Where are the electrons of Xe¹³⁺?

Xe¹³⁺ (niobium-like xenon) has 41 electrons and a fixed nucleus, with H = Σᵢ(−½∇ᵢ² − 54/rᵢ) + W (continuum, nonrelativistic, atomic units), where W sums 1/rᵢⱼ over 820 pairs. Let n count the electrons within R of the nucleus. Bound ⟨n⟩ in an exact ground state, of energy E, for R = 0.038, 0.14, 0.47 and 1.1 bohr.

Bounds are rounded outwards (lower ones down, upper ones up). The gap and percentages come from the printed numbers.

The Hartree–Fock determinant [Kr] 4d⁵ ⁶S gives E ≤ −7174. So for any number t, a lower bound L on H + tn gives, in the ground state, t⟨n⟩ ≥ L − E ≥ L + 7174. Smearing the 41 electrons to Gaussians of width s lowers their repulsion, and their difference from a screening charge (charges q shaped like exp(−r²/a²)) has a positive Coulomb energy. Dropping that square gives Onsager's inequality W ≥ Σᵢu(rᵢ) − D, with u(r) = maxₛ[Σq erf(r/√(a² + s²))/r − 1/(√(2π)s)] and D = ΣΣqq′/√(π(a² + a′²)). That leaves independent electrons, whose lowest levels we add up. At t = 0, (q, a) = (1.8, 0.028), (6, 0.081), (16.7, 0.22), (16.5, 0.61) gives D ≤ 2400.58 (the unrounded sum of self-energies near 46.2, 177, 506, 178 and cross terms near 142, 153, 54.9, 482, 182, 479). At a few radii, with one term for each Gaussian and the smeared electron's self-energy last, adding the terms as rounded:

r | best s | u(r) | screened charge 54 − ru
0.02 | 0.020 | 53 + 80 + 85 + 30 − 20 = 228 | 49.4
0.05 | 0.029 | 33.1 + 70.7 + 83.5 + 30.4 − 13.8 = 203.9 | 43.8
0.1 | 0.045 | 17.9 + 52.4 + 78.7 + 30.2 − 8.9 = 170.3 | 37.0
0.2 | 0.074 | 9.0 + 29.7 + 64.9 + 29.3 − 5.4 = 127.5 | 28.5
0.5 | 0.17 | 3.60 + 12.00 + 33.03 + 24.28 − 2.35 = 70.56 | 18.7
1 | 0.36 | 1.80 + 6.00 + 16.69 + 15.74 − 1.11 = 39.12 | 14.9
2 | 0.85 | 0.90 + 3.00 + 8.34 + 8.19 − 0.47 = 19.96 | 14.1

Lower bounds on the filled levels of −½∇² − 54/r + u are 1s² −1236.55, 2s² −199.20, 2p⁶ −189.14, 3s² −49.81, 3p⁶ −45.39, 3d¹⁰ −36.95, 4s² −16.86, 4p⁶ −15.17, 4d⁵ −12.15, so E ≥ −4933.29 − 2400.58 ≥ −7334. That gap, 160 or 2.2% of the upper bound's size, gets divided by t, so t can't be small, while a large t distorts the atom.

The term tn is a barrier of radius R for t > 0, which bounds the count from below, and a well for t < 0, which bounds it from above. The screening is refitted each time. The table has the best t tried from a round series, and, if that gives information, a smaller and a larger one.

R | t | L | count
0.038 | 300 | −6765 | ≥ 1.3
0.038 | 700 | −6099 | ≥ 1.5
0.038 | 1500 | −5187 | ≥ 1.3
0.038 | −200 | −7749 | ≤ 2.9
0.038 | −500 | −8431 | ≤ 2.6
0.038 | −1000 | −9791 | ≤ 2.7
0.14 | 70 | −6668 | ≥ 7.2
0.14 | 150 | −6006 | ≥ 7.7
0.14 | 300 | −5196 | ≥ 6.5
0.14 | −50 | −7862 | ≤ 13.8
0.14 | −100 | −8445 | ≤ 12.8
0.14 | −200 | −9820 | ≤ 13.3
0.47 | 20 | −6784 | ≥ 19.5
0.47 | 50 | −6076 | ≥ 21.9
0.47 | 100 | −5410 | ≥ 17.6
0.47 | −15 | −7770 | ≤ 39.8
0.47 | −30 | −8241 | ≤ 35.6
0.47 | −70 | −9755 | ≤ 36.9
1.1 | 20 | −6636 | ≥ 26.9
1.1 | 50 | −5800 | ≥ 27.4
1.1 | 100 | −4956 | ≥ 22.1
1.1 | −500 | −27817 | ≤ 41.3 (no information)

For the barrier of height 50 and radius 0.47, (q, a) = (1.7, 0.027), (5.9, 0.079), (6.2, 0.19), (27, 0.66) gives D ≤ 1761.84 and, per electron, the lower bounds 1s² −1220.84, 2s² −179.28, 2p⁶ −170.33, 3s² −26.11, 3p⁶ −22.47, 3d¹⁰ −15.94, 4s² −13.96, 4p⁶ −12.08, 4f⁵ −8.85, so H + tn ≥ −4313.31 − 1761.84 ≥ −6076. Hence ⟨n⟩ ≥ (−6076 + 7174)/50 ≥ 21.9. Keeping the screening of t = 0 would give only 18.4.

For the well of depth 30 and radius 0.47, (q, a) = (1.6, 0.027), (5.9, 0.076), (19.1, 0.23), (14.3, 0.46) gives D ≤ 2696.07 and, per electron, the lower bounds 1s² −1255.66, 2s² −219.00, 2p⁶ −208.76, 3s² −70.30, 3p⁶ −65.86, 3d¹⁰ −57.43, 4s² −19.18, 4p⁶ −17.76, 4f⁵ −17.42, so H + tn ≥ −5543.96 − 2696.07 ≥ −8241. Hence ⟨n⟩ ≤ (−8241 + 7174)/(−30) ≤ 35.6. Keeping the screening of t = 0 would give only 36.5.

Taking the best rows, and that the count lies between 0 and 41:

R | subshells with ⟨r⟩ < R | determinant's count | certified count | enclosed charge 54 − ⟨n⟩
0.038 | 1s | 2.0 | 1.5 to 2.6 | 51.4 to 52.5
0.14 | 1s 2s 2p | 9.9 | 7.7 to 12.8 | 41.2 to 46.3
0.47 | 1s 2s 2p 3s 3p 3d | 28.0 | 21.9 to 35.6 | 18.4 to 32.1
1.1 | 1s 2s 2p 3s 3p 3d 4s 4p 4d | 39.8 | 27.4 to 41.0 | 13.0 to 26.6

The intervals span 55%, 52%, 49% and 34% of the determinant's counts. On average at most 13.6 electrons lie beyond 1.1 bohr.